Two unequal rooms joined by two doors

The hard box 0 < x < 8, 0 < y < 11 has a thin hard wall at x = 5, open for 1 < y < 2 and 3 < y < 7. Bound the lowest levels of the continuum −∇².

Bounds, including those on the lowest level's shift, are rounded outwards (lower ones down, upper ones up). Gaps, percentages and the shift come from the printed numbers.

Without the wall, the first levels are 185π²/7744 = 0.2358 and 377π²/7744 = 0.4805. With the doors shut, the first is 146π²/3025 = 0.47635. At energy E, the mode sin qy with q = mπ/11 has κ = √(q² − E), and with unit value at the wall and zero at both ends, its slope drops there by D = κ(coth 5κ + coth 3κ).

Weinstein's method lowers the levels by relaxing ψ = 0 on the wall to the single condition ∫gψ dy = 0. Take g = 2 on (0.75, 1), 4 on (2, 2.25), 3 on (2.25, 2.75), 9 on (2.75, 3), 12 on (7, 7.25) and 1 on (7.25, 11), so that G = ∫g sin qy dy = [2 cos(3q/4) − 2 cos(q) + 4 cos(2q) − cos(9q/4) + 6 cos(11q/4) − 9 cos(3q) + 12 cos(7q) − 11 cos(29q/4) − cos(11q)]/q. At E = 0.36:

m | κ | D | G | G²/D ≤
1 | 0.52767i | −0.9649 | 7.827 | −63.49
2 | 0.1837i | 0.4392 | −0.199 | 0.10
3 | 0.6116 | 1.258 | 5.768 | 26.45
4 | 0.9721 | 1.950 | 2.799 | 4.02
5 | 1.296 | 2.593 | −3.623 | 5.07
6 | 1.605 | 3.210 | −4.532 | 6.40
7 | 1.907 | 3.814 | 0.363 | 0.04
8 | 2.2046 | 4.409 | −2.994 | 2.04
9 | 2.4994 | 4.999 | 1.105 | 0.25
10 | 2.7923 | 5.585 | 5.669 | 5.76

The later terms add at most 12.43, for a total of at most −0.93. A negative total means that the constraint removes the one level below E, so λ₁ ≥ 0.36. From above, let ψ solve −∇²ψ = Eψ in each room. Across the doors it is piecewise linear, with 0 at the ends and 1 at 1.5, 4 at 3.5, 6 at 5 and 4 at 6.5. Its transform is F = [−2 sin(q) + 4 sin(3q/2) − 2 sin(2q) − 8 sin(3q) + 20/3 sin(7q/2) + 8/3 sin(5q) + 20/3 sin(13q/2) − 8 sin(7q)]/q². At E = 0.377:

m | κ | D | F | F²D ≤
1 | 0.54354i | −1.237 | 16.408 | −333.0
2 | 0.2252i | 0.3883 | 4.478 | 7.8
3 | 0.5976 | 1.232 | −10.308 | 131.0
4 | 0.9634 | 1.933 | −4.178 | 33.8
5 | 1.2893 | 2.580 | 4.409 | 50.2
6 | 1.600 | 3.200 | 2.005 | 12.9
7 | 1.9026 | 3.805 | 0.073 | 0.1
8 | 2.201 | 4.402 | 1.242 | 6.8
9 | 2.496 | 4.992 | −0.884 | 4.0
10 | 2.789 | 5.578 | −2.365 | 31.2

The later terms add at most 50.3, for a total of at most −4.9. This has the sign of ∫|∇ψ|² − Eψ², so λ₁ ≤ 0.377. With several functions of each kind the sums become matrices, whose negative eigenvalues count the levels. The first row below starts afresh, with a constant g on each piece of wall and a single hat function in each door, and later rows subdivide these, most finely near the wall's tips.

functions g, ψ | λ₁ | λ₂ | λ₃ | λ₄ | λ₁'s gap/shift | time
3, 2 | 0.338 to 0.396 | 0.684 to 0.710 | 0.743 to 0.829 | 1.101 to 1.128 | 54% | 0.1 s
11, 8 | 0.3662 to 0.3734 | 0.6892 to 0.6942 | 0.7892 to 0.7986 | 1.111 to 1.119 | 6.7% | 0.1 s
22, 18 | 0.3686 to 0.3703 | 0.6909 to 0.6920 | 0.7921 to 0.7943 | 1.114 to 1.116 | 1.6% | 0.2 s
46, 38 | 0.36927 to 0.36945 | 0.6913 to 0.6915 | 0.7928 to 0.7932 | 1.114 to 1.116 | 0.17% | 0.4 s

The shift of λ₁ from the shut room is 0.1069 to 0.1071, and the table divides by the first. That is 44% of what removing the wall would give, with 45% of it open.